Choosing operators to bound an observable: 6 electrons in 5 orbitals of morpholine

Morpholine (C₄H₉NO, SMILES C1COCCN1, with its heavy atoms numbered from the left). Bond lengths in Å: C5–N 1.45; C5–H14 1.09. We keep 6 electrons in 5 atom-centred combinations of RHF/6-31G orbitals, and freeze the other 42. They are 1 = sp(C5→N), 2 = sp(N→C5), 3 = sp(C5→H14), 4 = s(H14), 5 = sp(N).

Let a_p and b_p remove an up and a down electron from orbital p, and E_pq = a_p†a_q + b_p†b_q. Then H = Σ h_pq E_pq + ½ Σ (pq|rs) (E_pq E_rs − δ_qr E_ps) is defined by these rounded integrals, with h_pq = h_qp and (pq|rs) = (qp|rs) = (rs|pq). Any others are set to zero. That can drop small repulsion integrals. With that and the rounding, this H is only a model of the active space. Energies are in millihartree.
h11 = −2644, h22 = −3052, h33 = −2527, h44 = −1959, h55 = −2711, h12 = −471, h13 = −178, h14 = −73, h15 = −26, h23 = −25, h24 = −27, h25 = −170, h34 = −408, h35 = −15, h45 = 2
(11|11) = 775, (11|22) = 510, (11|33) = 650, (11|44) = 375, (11|55) = 369, (22|22) = 929, (22|33) = 381, (22|44) = 265, (22|55) = 651, (33|33) = 802, (33|44) = 492, (33|55) = 298, (44|44) = 816, (44|55) = 232, (55|55) = 719
(12|12) = 14, (13|13) = 68, (14|14) = 6, (15|15) = 7, (23|23) = 3, (25|25) = 59, (34|34) = 14
(11|12) = 20, (11|13) = 29, (11|14) = 19, (11|15) = −29, (11|23) = 3, (11|25) = 19, (11|34) = −22, (11|35) = −3, (11|45) = −2, (22|12) = 9, (22|13) = 28, (22|14) = 14, (22|23) = −21, (22|24) = −2, (22|25) = 35, (22|34) = −8, (22|45) = 3, (33|12) = −5, (33|13) = 28, (33|14) = 7, (33|15) = −21, (33|23) = 14, (33|24) = −2, (33|25) = 17, (33|35) = −11, (33|45) = −2, (44|13) = 23, (44|14) = −20, (44|15) = −6, (44|23) = 9, (44|24) = −2, (44|25) = 13, (44|34) = 25, (44|35) = −6, (44|45) = −5, (55|12) = −8, (55|13) = 22, (55|14) = 9, (55|15) = 19, (55|23) = −13, (55|25) = 37, (55|34) = −3, (55|45) = 4
(12|13) = 6, (12|15) = −3, (12|25) = 3, (13|14) = −4, (13|23) = −3, (13|25) = 6, (13|34) = 6, (13|35) = −3, (14|34) = −3, (15|34) = 2, (25|35) = −2

E₀ is the lowest energy of this finite-basis H for 6 electrons with total spin 0. ⟨H⟩ is linear in the moments γ_pq = ⟨E_pq⟩ and Γ(pq|rs) = ⟨E_pq E_rs⟩ − δ_qr γ_ps, the spin-free one- and two-electron reduced density matrices (RDMs). As H is real, we can take the state to be real, with γ_pq = γ_qp and Γ(pq|rs) = Γ(rs|pq) = Γ(qp|sr). Minimizing ⟨H⟩ over all values of the moments that meet a chosen set of necessary conditions is a semidefinite program, and gives a lower bound (the variational 2-RDM method, or bootstrap).

Our operators are the excitations E_pq, the triplet excitations M_pq = √6 b_p†a_q, the singlet pairs S_pq = b_q a_p + b_p a_q, the triplet pairs T_pq = √6 a_q a_p, the hole pairs S† and T†, and c_p = √2 a_p and c†. The square roots only clear fractions. Averaging a state over all directions of its spin leaves γ and Γ unchanged, so we always do so, for trial states too. Then γ and Γ determine the averages of our operators' products. Normal ordering gives
⟨M_pq†M_rs⟩ = 3δ_pr γ_qs − Γ(qp|rs) − 2Γ(qs|rp)
⟨S_pq†S_rs⟩ = Γ(pr|qs) + Γ(ps|qr)
⟨T_pq†T_rs⟩ = Γ(pr|qs) − Γ(ps|qr)
For holes, add 2δ_pq w_rs + 2δ_rs w_pq − δ_ps w_rq − δ_rq w_ps to each Γ(pq|rs), where w = δ − γ.

The N-representability conditions that we impose are:
- Sum rules, two for the number of electrons and one for the total spin: Σ γ_pp = 6, Σ_r Γ(pq|rr) = 5γ_pq and Σ_r Γ(pr|rq) = −γ_pq.
- Box bounds: 0 ≤ γ_pp ≤ 2, 0 ≤ Γ(pp|qq) ≤ 4, and any other γ is within ±1 and Γ within ±2.
- ⟨A†A⟩ ≥ 0 for each single operator A above.
- The square O†O has ⟨O†O⟩ ≥ 0 for every real combination O of the operators in a chosen basis, so that their moment matrix ⟨A†B⟩ is positive semidefinite. It has a block for each type of operator, and the constant 1 counts as type E. Complete blocks give the P (S, T), Q (S†, T†) and G (E, M) conditions.

This H is small enough to diagonalize, so we do that first. To make a trial state, we take the main kets of the exact lowest state, and optimize and round their amplitudes. This trial state, which we don't normalize, gives an upper bound. In its kets, pq creates the singlet pair a_p†b_q† + a_q†b_p†, and pp creates a_p†b_p†.
ψ = 100|12 34 55⟩ + 95|22 33 55⟩ + 95|22 34 55⟩ + 93|12 33 55⟩ + 72|12 44 55⟩ + 71|11 34 55⟩ + 65|22 44 55⟩ + 63|11 33 55⟩ + 55|11 44 55⟩ − 6|22 33 45⟩ − 5|12 33 45⟩ + 4|13 24 55⟩ + 4|22 35 44⟩ − 3|11 22 33⟩ − 3|11 22 34⟩ − 3|11 22 44⟩ − 3|11 22 55⟩ + 3|12 35 44⟩ − 2|11 25 33⟩ − 2|11 25 34⟩ − 2|11 33 45⟩ + 2|11 35 44⟩ − 2|13 44 55⟩ − 2|23 44 55⟩
Its energy is U ≈ −10720.462, and its correlation energy, counted from the determinant of its most occupied natural orbitals, is 32. The orbitals hold 0.88, 1.12, 1.11, 0.89 and 2.00 electrons. By the gap we mean U minus the lower bound, and by a gain or loss a rise or fall of the lower bound. We also solve with complete blocks beforehand, and use that bound and E₀ to judge our progress and decide when to stop.

We want to bound X = −0.25Γ(11|22) − 0.5Γ(12|21) in the lowest state with this number and spin. It is the correlation of the spins in orbitals 1 and 2, ⟨s_1·s_2⟩, and is −0.432 in ψ. That lowest state has ⟨H⟩ ≤ U, so we add that to the conditions, and find the least and the greatest X that they allow. We start from 36 operators, add 3 by a greedy search for the energy's bound, and drop 6 that add little to it. That gives this basis:
Block E: all but E45 and E55
Block M: M12, M21, M22
Block T†: all but T13†, T24†, T35† and T45†

We first find the interval that complete blocks allow, so that we can stop if ours gets nearly as narrow. At each step we look for single operators or groups of up to three that would rule out the solution at either end, and shortlist them by cheap estimates that use ψ. We try each candidate by solving for both ends again, and keep the one that narrows the interval most per operator. Those that we show or work through are picked afterwards: the winner, the best for each end and for the energy, and a sample that favours the better ones. We give each with the lowest eigenvalue that its block would have at each end's solution, and with what it would gain for the energy's own lower bound. The ends are rounded outwards, and their rises and falls follow from the rounded ends. Choices are made before rounding, and ties or very near ties are broken arbitrarily. Gains, losses and computed bounds follow from the rounded gaps, so a very small gain or loss shows as zero. Moments, matrix entries, weights and other diagnostics are each rounded from unrounded values, so they can disagree in the last digits, or show as zero when small. Numbers are computed in floating point unless they are called proved. Proved bounds are also rounded outwards, and the proof rounds U up. By the minimizer we mean the optimal moments, taken near their analytic centre if they aren't unique.

Step 1. Now −0.528 ≤ X ≤ −0.332, and the gap is 30.9. We try 25 candidates, and show 9.
The solution with the greatest X has Γ(34|34) = 0.18 (0.40 in ψ; coefficient 14 in ⟨H⟩, counting every term with this moment), γ33 = 1.12, γ34 = 0.96, γ44 = 0.89, Γ(33|44) = 0.68, Γ(34|43) = 0.66, Γ(34|44) = 0.408 and Γ(44|44) = 0.21. For O = M44 + 0.9 M34 − 0.7 M43,
⟨O†O⟩ = [3γ44 − 3Γ(44|44)] + 0.81[3γ44 − 2Γ(33|44) − Γ(34|43)] + 0.49[3γ33 − 2Γ(33|44) − Γ(34|43)] − 5.4Γ(34|44) − 1.4[3γ34 − 3Γ(34|44)] + 3.78Γ(34|34) = 2.04 + 0.53 + 0.66 − 2.20 − 2.32 + 0.68 = −0.61, against 0.19 in ψ.
add | eigenvalue at the least X | at the greatest | rise of the least X | fall of the greatest | gain for the energy
M23 | −0.000005 | −0.0029 | 0.000 | 0.000 | 0.0
M33, M34, M43 | −0.37 | −0.29 | 0.040 | 0.044 | 21.3
M34, M43, M44 | −0.37 | −0.29 | 0.039 | 0.047 | 21.1
M44 | −0.00064 | −0.0027 | 0.001 | 0.000 | 0.0
M51 | −0.0023 | −0.0028 | 0.000 | 0.000 | 0.0
M55 | −0.0037 | −0.00092 | 0.001 | 0.000 | 0.4
S33, S34, S44 | −0.24 | −0.19 | 0.029 | 0.033 | 16.1
S33†, S34†, S44† | −0.24 | −0.19 | 0.032 | 0.037 | 16.5
T45† | −0.0044 | −0.0023 | 0.000 | 0.000 | 0.0
We keep M34, M43 and M44.

Step 2. Now −0.4882 ≤ X ≤ −0.3796, and the gap is 9.80. We try 23 candidates, and show 6.
The solution with the greatest X has Γ(34|34) = 0.380 (0.401 in ψ; coefficient 14 in ⟨H⟩) and Γ(33|44) = 0.597 (0.585 in ψ). For A = M33, B = M34 and C = M43,
⟨A†A⟩ = 3γ33 − 3Γ(33|33) = 1.759
⟨A†B⟩ = 3γ34 − 3Γ(33|34) = 1.260, ⟨B†B⟩ = 3γ44 − 2Γ(33|44) − Γ(34|43) = 0.901
⟨A†C⟩ = −3Γ(33|34) = −1.646, ⟨B†C⟩ = −3Γ(34|34) = −1.139, ⟨C†C⟩ = 3γ33 − 2Γ(33|44) − Γ(34|43) = 1.59
So O = A − 0.9B + 0.4C has ⟨O†O⟩ = −0.022, against 0.0074 in ψ.
add | at the least | at the greatest | rise | fall | energy
M25, M51, M52 | −0.044 | −0.094 | 0.0032 | 0.0089 | 1.84
M33 | −0.0085 | −0.028 | 0.0011 | 0.0058 | 0.64
M35 | −0.0057 | −0.0080 | 0.0008 | 0.0013 | 0.39
M51 | −0.0030 | −0.012 | 0.0001 | 0.0006 | 0.08
M53 | −0.0011 | −0.0074 | 0.0000 | 0.0004 | 0.02
S22†, S55† | −0.035 | −0.050 | 0.0049 | 0.0084 | 2.32
We keep M33, which flips the spin in sp(C5→H14).

Step 3. Now −0.4871 ≤ X ≤ −0.3854, and the gap is 9.16. We try 22 candidates, and show 8.
The solution with the greatest X has Γ(25|25) = −0.090 (−0.01 in ψ; coefficient 59 in ⟨H⟩), Γ(55|55) = 1.975 (1.994 in ψ), γ22 = 1.16, γ55 = 1.987 and Γ(22|22) = 0.64. For O = S55† + 0.3 S22†,
⟨O†O⟩ = [4 − 4γ55 + 2Γ(55|55)] + 0.09[4 − 4γ22 + 2Γ(22|22)] + 1.2Γ(25|25) = 0.002 + 0.058 − 0.108 = −0.048, against 0.039 in ψ.
add | at the least | at the greatest | rise | fall | energy
M14 | −0.00074 | −0.00083 | 0.0001 | 0.0002 | 0.04
M15, M51, M52 | −0.042 | −0.085 | 0.0036 | 0.0072 | 1.78
M31 | −0.0014 | −0.0010 | 0.0002 | 0.0003 | 0.04
M42 | −0.0027 | −0.00081 | 0.0003 | 0.0002 | 0.06
M45 | −0.0053 | −0.0047 | 0.0002 | 0.0008 | 0.19
M51 | −0.0052 | −0.0069 | 0.0001 | 0.0004 | 0.04
S11†, S33†, S34† | −0.034 | −0.020 | 0.0063 | 0.0033 | 1.73
S22†, S55† | −0.035 | −0.047 | 0.0050 | 0.0089 | 2.22
We keep S22† and S55†.

Step 4. Now −0.4821 ≤ X ≤ −0.3943, and the gap is 6.94. We try 24 candidates, and show 9.
The solution with the least X has Γ(23|23) = −0.09 (0.00 in ψ; coefficient 3 in ⟨H⟩) and Γ(33|33) = 0.509 (0.531 in ψ). For A = S33†, B = S34† and C = S22†,
⟨A†A⟩ = 4 − 4γ33 + 2Γ(33|33) = 0.580
⟨A†B⟩ = −2γ34 + 2Γ(33|34) = −0.834, ⟨B†B⟩ = 2 − γ33 − γ44 + Γ(33|44) + Γ(34|43) = 1.20
⟨A†C⟩ = 2Γ(23|23) = −0.18, ⟨B†C⟩ = 2Γ(23|24) = 0.00, ⟨C†C⟩ = 4 − 4γ22 + 2Γ(22|22) = 0.53
So O = A + 0.7B + 0.3C has ⟨O†O⟩ = −0.060, against 0.049 in ψ.
add | at the least | at the greatest | rise | fall | energy
M23, M31, M32 | −0.018 | −0.024 | 0.0009 | 0.0015 | 0.13
M31 | −0.0010 | −0.00090 | 0.0002 | 0.0002 | 0.03
M42 | −0.0023 | −0.00070 | 0.0003 | 0.0001 | 0.03
M45 | −0.0041 | −0.0063 | 0.0002 | 0.0006 | 0.14
M51 | −0.0046 | −0.0048 | 0.0003 | 0.0001 | 0.04
M53 | −0.0013 | −0.0028 | 0.0000 | 0.0001 | 0.00
M55 | −0.0052 | −0.0014 | 0.0003 | 0.0005 | 0.11
S11, S34, S44 | −0.036 | −0.0020 | 0.0040 | 0.0000 | 0.53
S33†, S34† | −0.039 | −0.024 | 0.0063 | 0.0034 | 1.74
We keep S33† and S34†.

Step 5. Now −0.4758 ≤ X ≤ −0.3977, and the gap is 5.20. We try 29 candidates, and show 8.
The solution with the least X has Γ(13|13) = −0.06 (0.00 in ψ; coefficient 68 in ⟨H⟩) and γ11 = 0.905 (0.876 in ψ). For A = S11†, B = S33†, C = S12† and D = S34†,
⟨A†A⟩ = 4 − 4γ11 + 2Γ(11|11) = 0.92
⟨A†B⟩ = 2Γ(13|13) = −0.128, ⟨B†B⟩ = 4 − 4γ33 + 2Γ(33|33) = 0.60
⟨A†C⟩ = −2γ12 + 2Γ(11|12) = −1.080, ⟨B†C⟩ = 2Γ(13|23) = −0.018, ⟨C†C⟩ = 2 − γ11 − γ22 + Γ(11|22) + Γ(12|21) = 1.27
⟨A†D⟩ = 2Γ(13|14) = 0.004, ⟨B†D⟩ = −2γ34 + 2Γ(33|34) = −0.839, ⟨C†D⟩ = Γ(13|24) + Γ(14|23) = 0.12, ⟨D†D⟩ = 2 − γ33 − γ44 + Γ(33|44) + Γ(34|43) = 1.18
So O = A + B + 0.8C + 0.6D has ⟨O†O⟩ = −0.14, against 0.050 in ψ.
add | at the least | at the greatest | rise | fall | energy
M14 | −0.0010 | −0.0011 | 0.0003 | 0.0003 | 0.09
M25 | −0.0012 | −0.0014 | 0.0004 | 0.0004 | 0.12
M45 | −0.0035 | −0.0030 | 0.0002 | 0.0003 | 0.11
M51 | −0.0044 | −0.0035 | 0.0002 | 0.0001 | 0.05
M55 | −0.0024 | −0.0051 | 0.0003 | 0.0006 | 0.16
S11†, S12† | −0.047 | −0.017 | 0.0066 | 0.0026 | 1.17
S12†, S44† | −0.028 | −0.020 | 0.0046 | 0.0045 | 1.29
S23† | −0.00015 | −0.0010 | 0.0001 | 0.0002 | 0.06
We keep S11† and S12†.

Step 6. Now −0.4692 ≤ X ≤ −0.4003, and the gap is 4.03. We try 27 candidates, and show 7.
The solution with the least X has Γ(14|14) = −0.034 (−0.003 in ψ; coefficient 6 in ⟨H⟩) and γ11 = 0.900 (0.876 in ψ). For A = S11†, B = S44†, C = S34† and D = S12†,
⟨A†A⟩ = 4 − 4γ11 + 2Γ(11|11) = 0.950
⟨A†B⟩ = 2Γ(14|14) = −0.069, ⟨B†B⟩ = 4 − 4γ44 + 2Γ(44|44) = 1.032
⟨A†C⟩ = 2Γ(13|14) = 0.000, ⟨B†C⟩ = −2γ34 + 2Γ(34|44) = −1.103, ⟨C†C⟩ = 2 − γ33 − γ44 + Γ(33|44) + Γ(34|43) = 1.181
⟨A†D⟩ = −2γ12 + 2Γ(11|12) = −1.088, ⟨B†D⟩ = 2Γ(14|24) = −0.001, ⟨C†D⟩ = Γ(13|24) + Γ(14|23) = 0.051, ⟨D†D⟩ = 2 − γ11 − γ22 + Γ(11|22) + Γ(12|21) = 1.251
So O = A + B + 0.9C + 0.8D has ⟨O†O⟩ = −0.053, against 0.037 in ψ.
add | at the least | at the greatest | rise | fall | energy
M15 | −0.0016 | −0.0012 | 0.0005 | 0.0004 | 0.12
M23, M41, M42 | −0.028 | −0.018 | 0.0013 | 0.0010 | 0.31
M54 | −0.0046 | −0.0032 | 0.0001 | 0.0000 | 0.00
S13† | −0.0018 | −0.0016 | 0.0005 | 0.0005 | 0.11
S23† | −0.00021 | −0.0012 | 0.0001 | 0.0004 | 0.04
S44† | −0.020 | −0.015 | 0.0018 | 0.0025 | 0.54
T24† | −0.0086 | −0.0021 | 0.0019 | 0.0002 | 0.27
We keep S44†, which puts a singlet pair into s(H14).

Step 7. Now −0.4674 ≤ X ≤ −0.4028, and the gap is 3.49. We try 31 candidates, and show 8.
The solution with the greatest X has Γ(11|55) = 1.71 (1.75 in ψ). For A = S15†, B = S55†, C = S44† and D = S34†,
⟨A†A⟩ = 2 − γ11 − γ55 + Γ(11|55) + Γ(15|51) = 0.0036
⟨A†B⟩ = −2γ15 + 2Γ(15|55) = −0.0030, ⟨B†B⟩ = 4 − 4γ55 + 2Γ(55|55) = 0.0040
⟨A†C⟩ = 2Γ(14|54) = 0.0063, ⟨B†C⟩ = 2Γ(45|45) = 0.0059, ⟨C†C⟩ = 4 − 4γ44 + 2Γ(44|44) = 1.0527
⟨A†D⟩ = Γ(13|54) + Γ(14|53) = −0.0020, ⟨B†D⟩ = 2Γ(35|45) = −0.0032, ⟨C†D⟩ = −2γ34 + 2Γ(34|44) = −1.1063, ⟨D†D⟩ = 2 − γ33 − γ44 + Γ(33|44) + Γ(34|43) = 1.1681
So O = A + 0.8B − 0.74C − 0.7D has ⟨O†O⟩ = −0.0059, against 0.0027 in ψ.
add | at the least | at the greatest | rise | fall | energy
M13 | −0.0010 | −0.0016 | 0.0003 | 0.0002 | 0.06
M14 | −0.0019 | −0.0014 | 0.0004 | 0.0001 | 0.06
M14, M41, M42 | −0.028 | −0.015 | 0.0018 | 0.0008 | 0.31
M32, M42 | −0.017 | −0.0050 | 0.0016 | 0.0006 | 0.17
M35 | −0.0041 | −0.0012 | 0.0009 | 0.0005 | 0.13
S13† | −0.0027 | −0.0016 | 0.0008 | 0.0005 | 0.14
S15† | −0.0033 | −0.0033 | 0.0002 | 0.0004 | 0.05
T24† | −0.0070 | −0.0020 | 0.0015 | 0.0002 | 0.17
We keep T24†, which puts a triplet pair into sp(N→C5) and s(H14).

Step 8. Now −0.4659 ≤ X ≤ −0.4030, and the gap is 3.32. We try 29 candidates, and show 7.
The solution with the least X has γ11 = 0.898 (0.876 in ψ) and Γ(12|21) = 0.62 (0.58 in ψ; coefficient 14 in ⟨H⟩). For A = T12† and B = T35†,
⟨A†A⟩ = 6 − 3γ11 − 3γ22 + Γ(11|22) − Γ(12|21) = 0.0003
⟨A†B⟩ = Γ(13|25) − Γ(15|23) = −0.0031, ⟨B†B⟩ = 6 − 3γ33 − 3γ55 + Γ(33|55) − Γ(35|53) = 0.0024
So O = A + 0.7B has ⟨O†O⟩ = −0.0029, against 0.0018 in ψ.
add | at the least | at the greatest | rise | fall | energy
M54 | −0.0045 | −0.0031 | 0.0001 | 0.0003 | 0.02
S13† | −0.0019 | −0.0015 | 0.0006 | 0.0006 | 0.12
S14† | −0.0013 | −0.0011 | 0.0004 | 0.0005 | 0.10
S23†, S24† | −0.011 | −0.0070 | 0.0006 | 0.0006 | 0.14
S35† | −0.0052 | −0.0037 | 0.0002 | 0.0004 | 0.03
S45† | −0.0029 | −0.0039 | 0.0001 | 0.0003 | 0.02
T35† | −0.0034 | −0.00089 | 0.0002 | 0.0001 | 0.02
We keep S13†, which puts a singlet pair into sp(C5→N) and sp(C5→H14).

Step 9. Now −0.4653 ≤ X ≤ −0.4036, and the gap is 3.20. We try 26 candidates, and show 6.
The solution with the greatest X has Γ(34|35) = 0.028 (0.021 in ψ; coefficient 0 in ⟨H⟩). For A = M34, B = M53 and C = M44,
⟨A†A⟩ = 3γ44 − 2Γ(33|44) − Γ(34|43) = 0.903
⟨A†B⟩ = −3Γ(34|35) = −0.0845, ⟨B†B⟩ = 3γ33 − 2Γ(33|55) − Γ(35|53) = 0.012
⟨A†C⟩ = −3Γ(34|44) = −1.2590, ⟨B†C⟩ = −2Γ(34|45) − Γ(35|44) = 0.1072, ⟨C†C⟩ = 3γ44 − 3Γ(44|44) = 1.758
So O = A + 0.9B + 0.66C has ⟨O†O⟩ = −0.0081, against 0.0066 in ψ.
add | at the least | at the greatest | rise | fall | energy
M11, M51, M54 | −0.011 | −0.0044 | 0.0011 | 0.0011 | 0.20
M15 | −0.0015 | −0.0014 | 0.0005 | 0.0005 | 0.11
M31, M32 | −0.0030 | −0.0061 | 0.0005 | 0.0004 | 0.07
M45 | −0.0023 | −0.0010 | 0.0004 | 0.0003 | 0.06
M53 | −0.0024 | −0.0043 | 0.0001 | 0.0001 | 0.01
S15† | −0.0037 | −0.0028 | 0.0003 | 0.0005 | 0.05
We keep M15, which moves an electron from sp(N) to sp(C5→N) and flips its spin.

Step 10. Now −0.4648 ≤ X ≤ −0.4041, and the gap is 3.09. We try 26 candidates, and show 8.
The solution with the greatest X has this moment matrix. For A = S35† and B = S45†,
⟨A†A⟩ = 2 − γ33 − γ55 + Γ(33|55) + Γ(35|53) = 0.0009
⟨A†B⟩ = −γ34 + Γ(34|55) + Γ(35|54) = −0.0045, ⟨B†B⟩ = 2 − γ44 − γ55 + Γ(44|55) + Γ(45|54) = 0.005
So O = A + 0.6B has ⟨O†O⟩ = −0.0027, against 0.00011 in ψ.
add | at the least | at the greatest | rise | fall | energy
M11 | −0.0015 | −0.0015 | 0.0001 | 0.0003 | 0.03
M14 | −0.00042 | −0.00066 | 0.0002 | 0.0001 | 0.03
M32, M42 | −0.0051 | −0.0027 | 0.0005 | 0.0003 | 0.06
M35 | −0.0023 | −0.0010 | 0.0004 | 0.0005 | 0.08
S15† | −0.0054 | −0.0028 | 0.0004 | 0.0005 | 0.07
S23† | −0.0035 | −0.0026 | 0.0002 | 0.0002 | 0.02
S35†, S45† | −0.0095 | −0.0071 | 0.0004 | 0.0004 | 0.05
T35† | −0.0042 | −0.00061 | 0.0002 | 0.0001 | 0.01
We keep M35, which moves an electron from sp(N) to sp(C5→H14) and flips its spin.

We have added 15 operators. We stop here to keep the program small. A greedy search for the energy's bound, in which we allow larger groups, would have added the same ones.
basis | least X | greatest X | energy's gap
chosen for X | −0.465 | −0.404 | 3.01
complete | −0.456 | −0.412 | 1.586

For a proof, we bound H + fX from below with our basis, where 1/|f| is about the multiplier of the energy condition at each end. The certificates, rounded to rational numbers and verified in exact arithmetic, prove that in every state with this number and spin:
⟨H⟩ + 200X ≥ −10813.33, so ⟨H⟩ ≤ −10720.46 gives X ≥ −0.465.
⟨H⟩ − 200X ≥ −10639.53, so ⟨H⟩ ≤ −10720.46 gives X ≤ −0.404.
So we have proved −0.465 ≤ X ≤ −0.404 in the lowest state of this H with this number and spin. The exact state from our earlier diagonalization has X ≈ −0.432.